Excited levels of a linear potential with an exponential centre, bounded by tangent power laws

In the continuum in three dimensions, H = −∇² + V(r) (ħ = 1, mass ½), with V(r) = r − 2e^(−r). A level (n,ℓ) has n radial nodes and angular momentum ℓ. Bound (0,5), (1,4), (3,1), (0,6), (4,0), (1,5), (0,8), (2,8) and (0,12), with errors relative to each level's kinetic energy.

Bounds are rounded outwards (lower ones down, upper ones up). Errors and gaps come from the printed numbers.

Here V′ = 1 + 2e^(−r) is positive, and V″ = −2e^(−r). If V is a convex function of h(r), each tangent c + a h lies below V and bounds every level from below, by min–max. Concavity gives upper bounds. Any contact radius t is valid. The tables round the best t, and give the tangent's a and c, the level in the potential a h, and the bound that results. Errors are measured from the middle of the node count's intervals, in the last table.

For h = −1/r, rV″ + 2V′ = 2 + (4 − 2r)e^(−r) is positive, so V is convex in h. Then a = t² + 2t²e^(−t) and c = 2t + (2t − 2)e^(−t). The Coulomb levels give E ≥ c − 0.25a²/N², with N = n + ℓ + 1. This is best where t³V′ = t³ + 2t³e^(−t) equals 2N².
level | N | t | a | c | level of a h | lower | error
(0,5) | 6 | 4.1 | 17.37 | 8.303 | −2.095 | 6.20 | 11%
(1,4) | 6 | 4.1 | 17.37 | 8.303 | −2.095 | 6.20 | 31%
(3,1) | 5 | 3.6 | 13.668 | 7.342 | −1.868 | 5.47 | 72%
(0,6) | 7 | 4.6 | 21.585 | 9.272 | −2.377 | 6.89 | 9.9%
(4,0) | 5 | 3.6 | 13.668 | 7.342 | −1.868 | 5.47 | 87%
(1,5) | 7 | 4.6 | 21.585 | 9.272 | −2.377 | 6.89 | 27%
(0,8) | 9 | 5.4 | 29.423 | 10.840 | −2.672 | 8.16 | 8.0%
(2,8) | 11 | 6.2 | 38.60 | 12.421 | −3.078 | 9.34 | 30%
(0,12) | 13 | 7 | 49.09 | 14.011 | −3.565 | 10.44 | 5.7%

For h = r², rV″ − V′ = (−2 − 2r)e^(−r) − 1 is negative, so V is concave in h. Then a = 0.5/t + e^(−t)/t and c = 0.5t + (−2 − t)e^(−t). The oscillator gives E ≤ c + M√a, with M = 4n + 2ℓ + 3. This is best where t³V′ = t³ + 2t³e^(−t) equals 0.5M².
level | M | t | a | c | level of a h | upper | error
(0,5) | 13 | 4.4 | 0.11643 | 2.121 | 4.436 | 6.56 | 4.8%
(1,4) | 15 | 4.8 | 0.1059 | 2.344 | 4.881 | 7.23 | 12%
(3,1) | 17 | 5.2 | 0.097215 | 2.5603 | 5.3005 | 7.87 | 23%
(0,6) | 15 | 4.8 | 0.10588 | 2.3440 | 4.8809 | 7.225 | 3.9%
(4,0) | 19 | 5.6 | 0.089946 | 2.7719 | 5.6983 | 8.48 | 25%
(1,5) | 17 | 5.2 | 0.097215 | 2.5603 | 5.3005 | 7.87 | 10%
(0,8) | 19 | 5.6 | 0.089946 | 2.7719 | 5.6983 | 8.471 | 3.0%
(2,8) | 27 | 7.1 | 0.07054 | 3.542 | 7.171 | 10.72 | 10%
(0,12) | 27 | 7.1 | 0.070539 | 3.5425 | 7.1710 | 10.714 | 2.0%

For h = √r, rV″ + V′/2 = 0.5 + (1 − 2r)e^(−r) is positive, so V is convex in h. Then a = 2√t + 4√t e^(−t) and c = (−2 − 4t)e^(−t) − t. By scaling, E ≥ c + ε a^(4/5), where ε is a node-count bound for −∇² + √r.
level | ε | t | a | c | level of a h | lower | error
(0,5) | 3.4424 | 4.3 | 4.25983 | −4.5605 | 10.9743 | 6.413 | 1.8%
(1,4) | 3.5727 | 4.5 | 4.3369 | −4.722 | 11.554 | 6.83 | 4.7%
(3,1) | 3.6473 | 4.7 | 4.4148 | −4.889 | 11.965 | 7.07 | 8.4%
(0,6) | 3.6515 | 4.7 | 4.41477 | −4.8892 | 11.9784 | 7.089 | 1.7%
(4,0) | 3.7933 | 5 | 4.5324 | −5.1482 | 12.7081 | 7.55 | 9.7%
(1,5) | 3.7704 | 5 | 4.5324 | −5.148 | 12.631 | 7.48 | 4.6%
(0,8) | 4.0231 | 5.6 | 4.767867 | −5.6902 | 14.0352 | 8.345 | 1.5%
(2,8) | 4.5307 | 6.8 | 5.2270 | −6.833 | 17.012 | 10.17 | 5.7%
(0,12) | 4.6425 | 7.1 | 5.33796 | −7.1251 | 17.7277 | 10.602 | 1.1%

For h = r, V″ = −2e^(−r) is negative, so V is concave in h. Then a = 1 + 2e^(−t) and c = (−2 − 2t)e^(−t). By scaling, E ≤ c + ε a^(2/3), where ε is a node-count bound for −∇² + r.
level | ε | t | a | c | level of a h | upper | error
(0,5) | 6.4931 | 4.3 | 1.027137 | −0.1438 | 6.6100 | 6.467 | 0.62%
(1,4) | 6.9993 | 4.6 | 1.0201 | −0.1126 | 7.0928 | 6.981 | 1.6%
(3,1) | 7.4057 | 4.9 | 1.0149 | −0.088 | 7.479 | 7.40 | 4.6%
(0,6) | 7.156 | 4.7 | 1.01819 | −0.10369 | 7.24252 | 7.1389 | 0.37%
(4,0) | 7.9442 | 5.3 | 1.010 | −0.063 | 7.997 | 7.94 | 4.7%
(1,5) | 7.637 | 5.1 | 1.0122 | −0.0744 | 7.6990 | 7.625 | 1.0%
(0,8) | 8.3982 | 5.6 | 1.007396 | −0.04881 | 8.43956 | 8.3908 | 0.15%
(2,8) | 10.383 | 6.9 | 1.002016 | −0.01592 | 10.39695 | 10.382 | 0.40%
(0,12) | 10.645 | 7.1 | 1.001650 | −0.01337 | 10.65671 | 10.6434 | 0.047%

A validated node count gives the true levels. They are shown with the gap between the best bounds above, the uncertified kinetic energy and mean radius, and the local power 1 + rV″/V′ there:
level | E between | envelope gap | ⟨T⟩ | ⟨r⟩ | power
(0,5) | 6.4533 and 6.4534 | 2.4% | 2.21 | 4.28 | 0.88
(1,4) | 6.9423 and 6.9424 | 6.3% | 2.39 | 4.61 | 0.91
(3,1) | 7.283 and 7.284 | 13% | 2.53 | 4.88 | 0.93
(0,6) | 7.12999 and 7.13000 | 2.1% | 2.42 | 4.74 | 0.92
(4,0) | 7.812 and 7.813 | 14% | 2.70 | 5.24 | 0.95
(1,5) | 7.5981 and 7.5982 | 5.6% | 2.59 | 5.05 | 0.94
(0,8) | 8.38649 and 8.38650 | 1.6% | 2.82 | 5.58 | 0.96
(2,8) | 10.3680 and 10.3681 | 6.1% | 3.48 | 6.90 | 0.99
(0,12) | 10.64174 and 10.64175 | 1.2% | 3.55 | 7.09 | 0.99

Of the eight steps between these levels in order of energy, the envelopes prove (0,5) < (1,4), (1,4) < (0,6), (3,1) < (1,5), (4,0) < (0,8), (0,8) < (2,8) and (2,8) < (0,12). Convexity in −1/r itself (Baumgartner–Grosse–Martin) puts (1,4) above (0,5), (4,0) above (3,1) and (1,5) above (0,6), in fact by 0.49, 0.53 and 0.47. Concavity in r² puts (1,4) below (0,6), in fact by 0.19.